Two-mode Rabi model: bounds on ⟨b†b⟩

A doublet (σz = ±1, σ₊ = σ₋† = |↑⟩⟨↓|) couples to untruncated oscillators a and b. In units of a's quantum,
H = a†a + b†b + 0.1σz + 0.2(ab + a†b†)(σ₊ + σ₋).
Enclose ⟨b†b⟩ in the lowest of the states that H connects to |1,0,↓⟩ (one quantum in a, none in b).

Bounds are rounded outwards (lower ones down, upper ones up), and pivots are rounded down. Widths come from the printed numbers.

abσ₊ annihilates |1,0,↓⟩, and a†b†σ₊ and a†b†σ₋ alternately generate |1,0,↓⟩, |2,1,↑⟩, |3,2,↓⟩, |4,3,↑⟩, |5,4,↓⟩, …. In this chain d(n) = ⟨n|H|n⟩ and β(n) = ⟨n−1|H|n⟩², counting sites from 0.
|2j+1,2j,↓⟩: d(2j) = (2j+1) + 2j − 0.1 = 4j + 0.9, β(2j) = 0.04(2j+1)(2j).
|2j+2,2j+1,↑⟩: d(2j+1) = (2j+2) + (2j+1) + 0.1 = 4j + 3.1, β(2j+1) = 0.04(2j+2)(2j+1).
Thus d = 0.9, 3.1, 4.9, 7.1, 8.9, 11.1, 12.9, 15.1, … and β = 0, 0.08, 0.24, 0.48, 0.8, 1.2, 1.68, 2.24, ….

The lowest state is a trial state for H + εb†b, whose lowest level therefore obeys E(ε) ≤ E(0) + ε⟨b†b⟩. So E(0) is needed from above, and E(±ε) from below. The state ψ = (100, −13, 2) has Σψ² = 10173 and Σdψ² = 9000 + 523.9 + 19.6 = 9543.5, and the links subtract 2(1300√0.08 + 26√0.24) ≥ 760.8, so ⟨H⟩ ≤ (9543.5 − 760.8)/10173 ≤ 0.8634. Its own value of b†b, (169 + 8)/10173 ≈ 0.0174, is no bound.

For ε = 0.05, d(2j) = 4.1j + 0.9 and d(2j+1) = 4.1j + 3.15. For any weight q > 0, a link can lower the energy by at most qψ(n)² + (β/q)ψ(n−1)², by a completed square. So H ≥ diag R, with R(n) = d(n) − q(n) − β(n+1)/q(n+1) and q(0) = 0. The weights q(2j) = 1.25(2j+1) and q(2j+1) = 1.25(2j+2) give, for n ≥ 1,
R(2j) = 4.1j + 0.9 − 1.25(2j+1) − 0.032(2j+1) = 1.536j − 0.382,
R(2j+1) = 4.1j + 3.15 − 1.25(2j+2) − 0.032(2j+2) = 1.536j + 0.586.
Beyond site 3, R(n) ≥ R(4) = 2.69 ≥ x = 0.8639, so there the pivots of H − x, eliminated inwards by p(n) = d(n) − x − β(n+1)/p(n+1), are at least q(n). From q(4) = 6.25, rounding down:
p(3): 6.3861 − 0.8/6.25 → 6.2581
p(2): 4.1361 − 0.48/6.2581 → 4.0593
p(1): 2.2861 − 0.24/4.0593 → 2.2269
p(0): 0.0361 − 0.08/2.2269 → 0.0001
All are positive, so E(0.05) ≥ 0.8639.

For ε = −0.05, d(2j) = 3.9j + 0.9 and d(2j+1) = 3.9j + 3.05. The same q gives R(2j) = 1.336j − 0.382 and R(2j+1) = 1.336j + 0.486. Beyond site 3, R(n) ≥ R(4) = 2.29 ≥ x = 0.8622, and from q(4) = 6.25:
p(3): 6.0878 − 0.8/6.25 → 5.9598
p(2): 3.9378 − 0.48/5.9598 → 3.8572
p(1): 2.1878 − 0.24/3.8572 → 2.1255
p(0): 0.0378 − 0.08/2.1255 → 0.0001
So E(−0.05) ≥ 0.8622.

Hence ⟨b†b⟩ ≥ (0.8639 − 0.8634)/0.05 = 0.01 and ⟨b†b⟩ ≤ (0.8634 − 0.8622)/0.05 = 0.024. With more digits in the energies, and ⟨b†b⟩ ≈ 0.0171 as the scale:
last site kept | ε | lower | upper | width/⟨b†b⟩
1 | ±0.1 | 0.005 | 0.103 | 5.7
1 | ±0.01 | −0.09 | 0.13 | 13
1 | ±0.001 | −1.03 | 1.06 | 122
3 | ±0.1 | 0.0163 | 0.0180 | 0.099
3 | ±0.01 | 0.01700 | 0.01725 | 0.015
3 | ±0.001 | 0.01670 | 0.01755 | 0.050
5 | ±0.1 | 0.0163 | 0.0180 | 0.099
5 | ±0.01 | 0.01704 | 0.01721 | 0.0099
5 | ±0.001 | 0.017118 | 0.017136 | 0.0011

The curvature −E″(0) ≈ 0.016 adds about 0.016|ε| to the width at small ε, while errors in the energies are divided by |ε|. From the row with last site 5 and ε = ±0.001, 0.017118 ≤ ⟨b†b⟩ ≤ 0.017136.